12 repelling beads joined by 11 springs into a tree

Classical beads a to l move in three dimensions. Each of the springs ab, bc, bj, bk, bl, cd, ch, ci, de, df, dg has the energy r²/2, and each of the 66 pairs of beads adds −ln r, r being their distance. Springs can cross. Enclose the lowest energy E₀.

Bounds are rounded outwards (lower ones down, upper ones up), the best c down, and energies in other dimensions up. Unless stated otherwise, gaps come from the printed bounds.

For any w > 0, −ln r ≥ m(w) − wr²/2 with m = (1 + ln w)/2, and equality at w = 1/r². Giving each pair a weight w leaves Σ m(w) plus a quadratic form in the positions, with the matrix Ω = L − L(w), where L is the springs' graph Laplacian and L(w) that of the weights. So Ω ⪰ 0 proves E₀ ≥ Σ m(w).

Equal weights. The degrees are 1, 5, 4, 4, 1, 1, 1, 1, 1, 1, 1, 1, and det(λ − L) = λ(λ − 1)⁶(λ⁵ − 16λ⁴ + 87λ³ − 178λ² + 94λ − 12). Its lowest nonzero root, 0.1897, must cover the eigenvalue 12w of L(w), so w = 0.0158 (rounded down) and E₀ ≥ −103.88.

Paths. There are 11, 22, 21, 12 pairs at graph distances D = 1, 2, 3, 4. Try w = c/D². By Cauchy–Schwarz a pair's r² is at most D times the sum of r² along a shortest path, so it loads each spring there by c/D, shared equally among such paths. The loads, divided by c, are
bc: 1 + 7/2 + 15/3 + 12/4 = 12.5
cd: 1 + 6/2 + 13/3 + 12/4 = 11.3333
ch ci: 1 + 3/2 + 7/3 = 4.8333
ab bj bk bl: 1 + 4/2 + 3/3 + 3/4 = 4.75
de df dg: 1 + 3/2 + 3/3 + 4/4 = 4.5
Loads up to 1 keep Ω ⪰ 0, so c ≈ 0.08000. The unrounded c gives m ≈ −0.7629, −1.4560, −1.8615, −2.1492 and E₀ ≥ −105.31. Testing Ω directly allows c = 0.1326, for −88.63.

Free weights. E is convex in the Gram matrix of the beads, so its minimum in 11 dimensions is easy to find, and its unrounded distances give the best w, here rounded down.
pairs | D | r | w | m | r in 3D
ab bj bk bl | 1 | 1.936 | 0.266 | −0.1621 | 1.92–1.94
bc | 1 | 4.398 | 0.0517 | −0.9811 | 4.40
cd | 1 | 4.089 | 0.0598 | −0.9084 | 4.10
ch ci | 1 | 1.479 | 0.457 | 0.1085 | 1.46
de df dg | 1 | 1.877 | 0.283 | −0.1312 | 1.87–1.88
ac cj ck cl | 2 | 5.758 | 0.0301 | −1.2516 | 5.72–5.81
aj ak al jk jl kl | 2 | 2.551 | 0.153 | −0.4387 | 2.20–3.16
bd | 2 | 8.478 | 0.0139 | −1.6379 | 8.50
bh bi | 2 | 4.807 | 0.0432 | −1.0710 | 4.80
ce cf cg | 2 | 5.585 | 0.032 | −1.2210 | 5.59–5.60
dh di | 2 | 4.204 | 0.0565 | −0.9368 | 4.19
ef eg fg | 2 | 2.277 | 0.192 | −0.3251 | 2.25–2.28
hi | 2 | 2.879 | 0.12 | −0.5601 | 2.88
ad dj dk dl | 3 | 9.747 | 0.0105 | −1.7782 | 9.68–9.81
ah ai hj hk hl ij ik il | 3 | 6.110 | 0.0267 | −1.3115 | 5.78–6.50
be bf bg | 3 | 9.903 | 0.0101 | −1.7976 | 9.91–9.96
eh ei fh fi gh gi | 3 | 5.634 | 0.0315 | −1.2289 | 5.36–5.93
ae af ag ej ek el fj fk fl gj gk gl | 4 | 11.147 | 0.00804 | −1.9117 | 10.97–11.35
Ω has the diagonal 0.157, 3.754, 2.758, 2.922, 0.196, 0.196, 0.196, 0.122, 0.122, 0.157, 0.157, 0.157, and exact elimination finds only the positive pivots 0.157, 0.320, 0.712, 2.05, 0.003, 0.002, 0.0007, 0.001, 0.0009, 0.003, 0.002. So E₀ ≥ −74.52. Weights of 14 digits (0.02 s) give −74.44, and with the best of 150 descents in 3D,
−74.44 ≤ E₀ ≤ −74.23.

Relative to the spring energy, which the virial theorem fixes at 33, the gap is 90% with equal weights, 94% with paths, 44% with the best c and 0.64% with free weights. The relaxed optimum spans 8 dimensions (numerically), with Σx² = 244, 4.14, 3.25, 3.25, 3.25, 2.59, 2.59, 0.502 along its principal axes. The trial has Σx² = 245, 11.4, 7.81. Of the gap, from unrounded values, under 0.1% is the quadratic form Ω, and the tangents lose over 99.9%, led by the rows of aj (85.9%), ah (7.2%) and eh (5.4%). The best energies found in 1D (−67.24) and in 2D (−73.38) obey the same bound.